Exactly solvable pieces for the SU(4) Heisenberg model on a modulated face-centred cubic lattice, J = (1, 1/4, 1, 1/2)

SU(4) spins, each with four colours, sit on an infinite face-centred cubic lattice with a periodic pattern of couplings. Its 3D cell has one site (A), and A(1,0,0) is A shifted by (1,0,0) cells. Each cell's six bonds form four classes of equivalent bonds:
class 1, J₁ = 1: A–A(1,0,0), A–A(1,−1,0) (making sheets)
class 2, J₂ = 1/4: A–A(1,0,1) (making chains)
class 3, J₃ = 1: A–A(0,0,1), A–A(0,1,1) (making sheets)
class 4, J₄ = 1/2: A–A(0,1,0) (making chains)
At these couplings classes 1 and 3 are also equivalent to each other, but only symmetries that keep each class are used.
H = Σ J Pᵢⱼ counts each bond once, and Pᵢⱼ swaps two sites' colours. Bound the ground-state energy per site, e.

Decimal bounds are rounded outwards (lower ones down, upper ones up). Gaps and percentages come from the printed numbers.

Let pₖ be the mean of ⟨P⟩ over class k. The classes have 2, 1, 2 and 1 bonds per site, so e = 2p₁ + (1/4)p₂ + 2p₃ + (1/2)p₄. An operator inequality on a small piece, averaged over its symmetry copies, constrains p₁, p₂, p₃ and p₄ in any state. Minimizing e under such constraints gives a lower bound. A piece's sites are numbered as listed. The sum C of all swaps within a set equals Σ (column − row) over the boxes of its Young diagram, which has at most four rows, and subsets' diagrams combine by the Littlewood–Richardson rule. Diagrams are given by row lengths, in the order of the C terms.

Single bonds allow −1 ≤ p₁, p₂, p₃, p₄ ≤ 1, so e ≥ −19/4, with the optimum p = (−1, −1, −1, −1).

Stars.
(a) On the eight-arm star {A, A(1,0,0), A(−1,0,0), A(0,0,1), A(0,0,−1), A(1,−1,0), A(−1,1,0), A(0,1,1), A(0,−1,−1)}, P₁₂+P₁₃+P₁₄+P₁₅+P₁₆+P₁₇+P₁₈+P₁₉ = C(1…9) − C(2…9) has minimum −3, at [3,3,2,1] [3,3,2] (C = −3, 0), [4,2,2,1] [4,2,2] (C = −1, 2), [4,3,1,1] [4,3,1] (C = 1, 4) and others, and next −2. Its bonds 1–2, 1–3, 1–6, 1–7 (class 1) and 1–4, 1–5, 1–8, 1–9 (class 3) give 4p₁ + 4p₃ ≥ −3, which the last optimum's −8 violates.
(b) On the ten-arm star {A, A(1,0,0), A(−1,0,0), A(0,1,0), A(0,−1,0), A(0,0,1), A(0,0,−1), A(1,−1,0), A(−1,1,0), A(0,1,1), A(0,−1,−1)}, P₁₂+P₁₃+P₁₄+P₁₅+P₁₆+P₁₇+P₁₈+P₁₉+P₁,₁₀+P₁,₁₁ = C(1…11) − C(2…11) has minimum −3, at [4,3,3,1] [4,3,3] (C = 0, 3), [4,4,2,1] [4,4,2] (C = 2, 5), [5,3,2,1] [5,3,2] (C = 4, 7) and others, and next −2. Its bonds 1–2, 1–3, 1–8, 1–9 (class 1), 1–6, 1–7, 1–10, 1–11 (class 3) and 1–4, 1–5 (class 4) give 4p₁ + 4p₃ + 2p₄ ≥ −3, which the last optimum's −10 violates.
(c) The ten-arm star {A, A(1,0,0), A(−1,0,0), A(0,0,1), A(0,0,−1), A(1,−1,0), A(−1,1,0), A(1,0,1), A(−1,0,−1), A(0,1,1), A(0,−1,−1)} has the levels of (b). Its bonds 1–2, 1–3, 1–6, 1–7 (class 1), 1–8, 1–9 (class 2) and 1–4, 1–5, 1–10, 1–11 (class 3) give 4p₁ + 2p₂ + 4p₃ ≥ −3, which the last optimum's −10 violates.
By (a), (b) and (c), e = (1/8)(4p₁ + 4p₃) + (1/4)(4p₁ + 4p₃ + 2p₄) + (1/8)(4p₁ + 2p₂ + 4p₃) ≥ −3/8 − 3/4 − 3/8 = −3/2, now at p = (−3/4, 0, 0, 0).

Simplices gain nothing, as p = (−3/4, 0, 0, 0) still satisfies all 4 inequalities kept for these pieces, which aren't listed here.

Complete multipartite pieces.
(d) On the complete bipartite graph of 2 + 4 sites {A, A(1,0,0), A(0,1,0), A(0,0,−1), A(1,−1,0), A(1,0,1)}, P₁₃+P₁₄+P₁₅+P₁₆+P₂₃+P₂₄+P₂₅+P₂₆ = C(1…6) − C(3…6) − C(1,2) has minimum −4, at [2,2,1,1] [2,2] [1,1] (C = −5, 0, −1), [3,1³] [3,1] [1,1] (C = −3, 2, −1), [2,2,1,1] [2,1,1] [2] (C = −5, −2, 1) and others, and next −3. Its bonds 1–5, 2–3 (class 1), 1–6, 2–4 (class 2), 1–4, 2–6 (class 3) and 1–3, 2–5 (class 4) give 2p₁ + 2p₂ + 2p₃ + 2p₄ ≥ −4, which the last optimum's −3/2 satisfies.
They gain nothing, as p = (−3/4, 0, 0, 0) still satisfies all 18 inequalities kept for these pieces. The others aren't listed here.

Pieces with weighted inner bonds gain nothing, as p = (−3/4, 0, 0, 0) still satisfies all 419 inequalities kept for these pieces, which aren't listed here.

Trial states give upper bounds.
A group of n sites, antisymmetrized in n colours, has P = −1 inside. Between groups of n and m sites with s colours in common, ⟨P⟩ = s/(nm).
Colour {A, A(−1,0,0), A(0,−1,0)} with 1,2,3 and {A(0,0,1)} with 4, and repeat by (1,1,1), (1,−1,1) and (1,−1,−1). Then p₁ = (2 × (−1) + 4 × 0 + 2 × 1/3)/8 = −1/6, p₂ = (2 × 0 + 2 × 1/3)/4 = 1/6, p₃ = (4 × 0 + 4 × 1/3)/8 = 1/6 and p₄ = (−1 + 2 × 0 + 1/3)/4 = −1/6, so e ≤ −1/24 < −0.0416.
Colour {A, A(1,0,0), A(0,1,0), A(0,0,−1)} with 1,2,3,4, and repeat by (1,1,1), (1,−1,1) and (1,−1,−1). Then p₁ = (2 × (−1) + 6 × 1/4)/8 = −1/16, p₂ = (−1 + 3 × 1/4)/4 = −1/16, p₃ = (2 × (−1) + 6 × 1/4)/8 = −1/16 and p₄ = (−1 + 3 × 1/4)/4 = −1/16, so e ≤ −19/64 < −0.2968.
Random colours have e = 19/16, and the second state gains 95/64 on that.

Each row keeps the pieces above it, except in the last column. Gaps run from the exact fractions above to the −19/64 of the second state, relative to that gain.
pieces added | inequalities kept for these pieces (the strongest for each left side) | e ≥ | gap | e ≥ from these and single bonds
single bonds | 8 | −4.7500 | 300% | −4.7500
stars | 48 | −1.5000 | 81% | −1.5000
simplices | 4 | −1.5000 | 81% | −4.7500
complete multipartite pieces | 18 | −1.5000 | 81% | −2.5000
pieces with weighted inner bonds | 419 | −1.5000 | 81% | −2.4688
The last column also rests on:
  4p₁ + 4p₃ ≥ −4, from equal weights on the complete bipartite graph of 2 + 4 sites {A, A(0,1,0), A(1,0,0), A(0,0,−1), A(−1,1,0), A(0,1,1)}
  6p₁ − p₂ + 6p₃ ≥ −7, from weights 2 (1–3, 1–4, 1–5, 2–3, 2–4, 2–5) and −1 (1–2) on the 5-site piece {A, A(1,0,1), A(1,0,0), A(0,0,1), A(1,−1,0)}
  8p₁ + 4p₂ + 8p₃ + 4p₄ ≥ −10, from weights 2 (1–2, 1–3, 1–4, 1–5, 1–6, 1–7, 1–8, 1–9) and 1 (2–4, 2–5, 3–4, 3–5, 6–8, 6–9, 7–8, 7–9) on the 9-site piece {A, A(1,0,0), A(0,−1,−1), A(0,0,−1), A(1,−1,0), A(−1,0,0), A(0,1,1), A(0,0,1), A(−1,1,0)}
  for complete multipartite pieces, e = (1/4)p₄ + (1/8)(2p₁ + 2p₂ + 2p₃ + 2p₄) + (7/16)(4p₁ + 4p₃) ≥ −1/4 − 1/2 − 7/4 = −5/2
  for pieces with weighted inner bonds, e = (1/16)p₄ + (3/16)(6p₁ − p₂ + 6p₃) + (7/64)(8p₁ + 4p₂ + 8p₃ + 4p₄) ≥ −1/16 − 21/16 − 35/32 = −79/32
Of the inequalities kept in all rows together, 482 aren't printed above, as no bound in the table needs them.

So −1.5000 ≤ e ≤ −0.2968. The second state leaves slack 5/2 in (a), 19/8 in (b) and 19/8 in (c). Multiplied by 1/8, 1/4 and 1/8, that is 26%, 49% and 25% of the gap of 77/64.

With unweighted pieces alone, the bound depends on the number of colours as follows:
colours | inequalities that decide | e ≥
2 | 4p₁ + 4p₃ ≥ −1 (eight-arm star); 2p₁ + p₄ ≥ 0 (triangle); 2p₃ + p₄ ≥ 0 (triangle); 3p₁ + p₂ + 3p₃ + p₄ ≥ 0 (square pyramid) | −1/4
3 | 4p₁ + 4p₃ ≥ −2 (eight-arm star); 4p₁ + 4p₃ + 2p₄ ≥ −2 (ten-arm star); 4p₁ + 2p₂ + 4p₃ ≥ −2 (ten-arm star) | −1
4 | 4p₁ + 4p₃ ≥ −3 (eight-arm star); 4p₁ + 4p₃ + 2p₄ ≥ −3 (ten-arm star); 4p₁ + 2p₂ + 4p₃ ≥ −3 (ten-arm star) | −3/2
5 | 4p₁ + 4p₃ ≥ −4 (eight-arm star); 4p₁ + 4p₃ + 2p₄ ≥ −4 (ten-arm star); 4p₁ + 2p₂ + 4p₃ ≥ −4 (ten-arm star) | −2
6 | 4p₁ + 4p₃ ≥ −5 (eight-arm star); 4p₁ + 4p₃ + 2p₄ ≥ −5 (ten-arm star); 4p₁ + 2p₂ + 4p₃ ≥ −5 (ten-arm star) | −5/2
8 | 4p₁ + 4p₃ ≥ −7 (eight-arm star); 4p₁ + 4p₃ + 2p₄ ≥ −7 (ten-arm star); 4p₁ + 2p₂ + 4p₃ ≥ −7 (ten-arm star) | −7/2